Casimir inequalities for a spin-(½, ½, ½, 1) Heisenberg strip with four sites, one pentagon and one pendant spin per cell

Each cell n ∈ ℤ has spins aₙ, bₙ, cₙ and dₙ of lengths ½, ½, ½ and 1 (ħ = 1), and

H = Σₙ [2 (aₙ·bₙ + aₙ·cₙ + cₙ·bₙ₊₁ + cₙ·dₙ) + bₙ·aₙ₊₁].

Bound the ground-state energy per cell, e, in exact rationals by adding angular momenta.

Bounds and percentage ranges are rounded outwards (lower ends down, upper ends up), but a fraction's decimal after ≈ is rounded to the nearest. The gap and percentages come from the printed bounds.

Averaged over n, let x = ⟨aₙ·bₙ⟩, y = ⟨aₙ·cₙ + cₙ·bₙ₊₁⟩/2, z = ⟨bₙ·aₙ₊₁⟩ and u = ⟨cₙ·dₙ⟩, so that e = 2x + 4y + z + 2u. A block here is two groups of spins, with one coupling inside each and one between them. The pairs in a group of total length A add up to [A(A + 1) − Σs(s + 1)]/2, and groups of lengths A ≥ B have a scalar product in [−B(A + 1), AB]. A block's lowest level, averaged over its images under the lattice's symmetries, is a linear inequality on the means, and a linear program combines these.

Single bonds give x ≥ −3/4, y ≥ −3/4, z ≥ −3/4 and u ≥ −1, so e ≥ −3/2 − 3 − 3/4 − 2 = −29/4 = −7.25.

Blocks of three spins:
- a₁·(b₁ + c₁) ≥ −½×(1 + 1), so x + y ≥ −1 (the last optimum had −3/2).
- b₁·(a₁ + a₂) ≥ −½×(1 + 1), so x + z ≥ −1 (was −3/2).
- c₁·(a₁ + b₂) ≥ −½×(1 + 1), so y ≥ −1/2 (was −3/4).
- c₁·(a₁ + d₁) ≥ −½×(3/2 + 1), so y + u ≥ −5/4 (was −7/4).
Then e = (x + y) + (x + z) + y + 2(y + u) ≥ −1 − 1 − 1/2 − 5/2 = −5. An optimal point is x = −1/2, y = −1/2, z = −1/2, u = −3/4.

Blocks of four spins:
- a₂·(b₁ + b₂ + c₂) ≥ −½×(3/2 + 1), so x + y + z ≥ −5/4 (was −3/2).
Then e = (x + y) + (x + y + z) + 2(y + u) ≥ −1 − 5/4 − 5/2 = −19/4 = −4.75. An optimal point is x = −3/4, y = −1/4, z = −1/4, u = −1. Such blocks of five or six gain nothing in x, y, z and u alone.

Bring in the uncoupled p = ⟨bₙ·cₙ + cₙ·aₙ₊₁⟩/2, which must cancel in the end:
- (a₁ + b₁ + c₁)² ≥ 3/4 (spin ½ or more) puts its three pairs' sum at or above (3/4 − 3×3/4)/2, so x + y + p ≥ −3/4.
- With b₁ + a₂ of length 0 or 1, −2 c₁·(b₁ + a₂) + b₁·a₂ is at least 0 − 3/4 = −3/4 or −1 + 1/4 = −3/4, so z − 4p ≥ −3/4.
Then e = (2/3)(x + y + z) + (4/3)(x + y + p) + 2(y + u) + (1/3)(z − 4p) ≥ −5/6 − 1 − 5/2 − 1/4 = −55/12 ≈ −4.5833. An optimal point is x = −7/12, y = −1/4, z = −5/12, u = −1, p = 1/12.

Bring in the uncoupled q = ⟨aₙ·dₙ + dₙ·bₙ₊₁⟩/2, r = ⟨aₙ·aₙ₊₁ + bₙ·bₙ₊₁⟩/2 and t = ⟨aₙ·bₙ₊₁⟩, which must cancel in the end:
- (a₁ + b₁ + a₂)² ≥ 3/4 (spin ½ or more) puts its three pairs' sum at or above (3/4 − 3×3/4)/2, so x + z + r ≥ −3/4.
- With a₁ + b₁ of length 0 or 1, −2 b₂·(a₁ + b₁) + a₁·b₁ is at least 0 − 3/4 = −3/4 or −1 + 1/4 = −3/4, so x − 2r − 2t ≥ −3/4.
- With a₁ + d₁ + b₂ of length 0, 1 or 2, 4 c₁·(a₁ + d₁ + b₂) + a₁·d₁ + a₁·b₂ + d₁·b₂ is at least 0 − 7/4 = −7/4, −4 − 3/4 = −19/4 or −6 + 5/4 = −19/4, so 8y + 4u + 2q + t ≥ −19/4.
- With a₁ + b₂ of length 0 or 1, −d₁·(a₁ + b₂) + a₁·b₂ is at least 0 − 3/4 = −3/4 or −1 + 1/4 = −3/4, so −2q + t ≥ −3/4.
Then e = (4/5)(x + y + p) + (4/5)(x + z + r) + (2/5)(x − 2r − 2t) + (2/5)(8y + 4u + 2q + t) + (1/5)(z − 4p) + (2/5)u + (2/5)(−2q + t) ≥ −3/5 − 3/5 − 3/10 − 19/10 − 3/20 − 2/5 − 3/10 = −17/4 = −4.25. An optimal point is x = −3/4, y = −3/20, z = −3/20, u = −1, p = 3/20, q = 3/10, r = 3/20, t = −3/20.

All two-group blocks of up to six among seven consecutive spins (ordered a₁, b₁, c₁, d₁, a₂, …), with 16 unknowns, stay at −17/4. The uncoupled p, q, r and t were picked with hindsight, by trying subsets of the means in this program's certificate.

From above, take products of blocks in which two groups at full length are coupled to their least total spin. The projection theorem gives the moments, and a bond between blocks has their product. Periods of 1 and 2 cells were searched.
- Single spins, repeated every two cells: point a₁, d₁, b₂, c₂ up and b₁, c₁, a₂, d₂ down. Then x = −1/4, y = −1/4, z = 1/4 and u = −1/2, so e ≤ −9/4 = −2.25.
- Pairs, repeated every cell: couple a₁ with b₁ to a singlet, so that ⟨a₁·b₁⟩ = −3/4; couple d₁ with c₁ to total spin ½, pointing up, so that ⟨c₁·d₁⟩ = −1, ⟨dᶻ₁⟩ = 2/3 and ⟨cᶻ₁⟩ = −1/6. Then x = −3/4, y = 0, z = 0 and u = −1, so e ≤ −7/2 = −3.5.
- Up to five spins: nothing lower was found.

Numerically, locally translation-invariant density matrices on 10 spins certify e ≥ −3.937 (0.9 s for the best cluster tried), and a matrix-product state of bond dimension 32 certifies e ≤ −3.925 (2 s). The gap between the rational bounds −17/4 and −7/2 is 0.750, about 19% of |e| ≈ 3.925. By the numerical bounds, the rational lower bound's own error is 41 to 44% of that gap.

The matrix-product state has x = −0.6493, y = −0.2076, z = −0.0056, u = −0.8956, p = 0.1464, q = 0.2851, r = −0.0023 and t = 0.0083 (uncertified). Its excess over −17/4 is the sum of each inequality's slack times its multiplier:

inequality | slack | multiplier | product
x + y + p ≥ −3/4 | 0.0395 | 4/5 | 0.0316
x + z + r ≥ −3/4 | 0.0928 | 4/5 | 0.0742
x − 2r − 2t ≥ −3/4 | 0.0887 | 2/5 | 0.0355
8y + 4u + 2q + t ≥ −19/4 | 0.0853 | 2/5 | 0.0341
z − 4p ≥ −3/4 | 0.1588 | 1/5 | 0.0318
u ≥ −1 | 0.1044 | 2/5 | 0.0418
−2q + t ≥ −3/4 | 0.1881 | 2/5 | 0.0752

These products, from the rounded means, add up to 0.3242.

With coupling J on the x, y and u bonds, e = Jx + 2Jy + z + Ju. Leaving out the uncoupled pairs, the inequalities above give:

J | optimal x, y, z, u | e ≥
0 to 1 | −1/4, −1/4, −3/4, −1 | −3/4 − (7/4)J
1 to 4 | −3/4, −1/4, −1/4, −1 | −1/4 − (9/4)J